The band edge of a layered potential

(a) A particle on the line has H = −d²/dx² + V (ħ²/2m = 1). V is periodic, and each period has layers of widths w = (1/4, 1, 1) and heights h = (0, 10, 3). Enclose the bottom E₀ of the spectrum.
(b) As in (a), with h = (0, 16, 3).

Bounds are rounded outwards (lower ones down, upper ones up), the free gap is rounded down, and the rank-one test's sum is rounded up. Percentages come from the rounded numbers as printed.

(a) The bottom belongs to a periodic function, and H ≥ V + W′ − W² for any W. The mean of V is μ = (10 + 3)/(9/4) = 52/9, an upper bound. With W′ = μ − V, W passes the interfaces at 0, 13/9, −25/9, 0 plus a constant, so centring it gives E₀ ≥ 52/9 − (19/9)² = 107/81 > 1.320.

On one period −d²/dx² ≥ Δ(1 − |1⟩⟨1|), with Δ ≤ 4π²/(Σw)², the free gap, and |1⟩ the normalized constant. By Cauchy–Schwarz, H ≥ E if E < Δ and Σw/(h + Δ − E) ≤ Σw/Δ. Here 64π²/81 > 15/2 = Δ, and E = 4 passes the rank-one test: 1/14 + 2/27 + 2/13 ≤ 0.29935 ≤ 3/10. So E₀ ≥ 4.

For an upper bound let g be periodic with mean zero and g″ = V − μ, so that ∫Vg = −∫g′². At depth t in each layer, the first-order correction is
  g = 175/432 − 5t/6 − 26t²/9: ∫g′² = 2521/3888, ∫g² = 22003/1244160
  g = 7/432 − 41t/18 + 19t²/9: ∫g′² = 1471/972, ∫g² = 63023/311040
  g = −65/432 + 35t/18 − 25t²/18: ∫g′² = 925/972, ∫g² = 3425/20736
In all ∫g′² = 1345/432, ∫g² = 31973/82944 and ∫(V − μ)g² = 13741/46656. So 1 + (3/4)g gives E₀ ≤ 52/9 + (−6725/2304 + 13741/82944)/(9/4 + 31973/147456) < 4.662.

So 4.000 ≤ E₀ ≤ 4.662, a gap of 59% of the depth below V's mean (1.13). Numerically (uncertified) E₀ ≈ 4.6487. On the same scale the lower bounds 1.320 and 4.000 miss it by 295% and 57%, and the upper bounds 5.778 and 4.662 by 100% and 1.2%.

(b) The mean of V is μ = (16 + 3)/(9/4) = 76/9, an upper bound. With W′ = μ − V, W passes the interfaces at 0, 19/9, −49/9, 0 plus a constant, so centring it gives E₀ ≥ 76/9 − (34/9)² = −472/81 > −5.828, no better than min V.

Here 64π²/81 > 15/2 = Δ, and E = 13/3 passes the rank-one test: 3/38 + 6/115 + 6/37 ≤ 0.2933 ≤ 3/10. So E₀ ≥ 13/3 > 4.333.

At depth t in each layer, the first-order correction is
  g = 289/432 − 11t/6 − 38t²/9: ∫g′² = 8473/3888, ∫g² = 52147/1244160
  g = −23/432 − 71t/18 + 34t²/9: ∫g′² = 4651/972, ∫g² = 207983/311040
  g = −95/432 + 65t/18 − 49t²/18: ∫g′² = 3169/972, ∫g² = 58789/103680
In all ∫g′² = 4417/432, ∫g² = 529849/414720 and ∫(V − μ)g² = 375839/233280. So 1 + (2/3)g gives E₀ ≤ 76/9 + (−4417/486 + 375839/524880)/(9/4 + 529849/933120) < 5.474.

So 4.333 ≤ E₀ ≤ 5.474, a gap of 38% of the depth below V's mean (3.00). Numerically (uncertified) E₀ ≈ 5.4426. On the same scale the lower bounds −5.828 and 4.333 miss it by 376% and 37%, and the upper bounds 8.445 and 5.474 by 100% and 1.0%.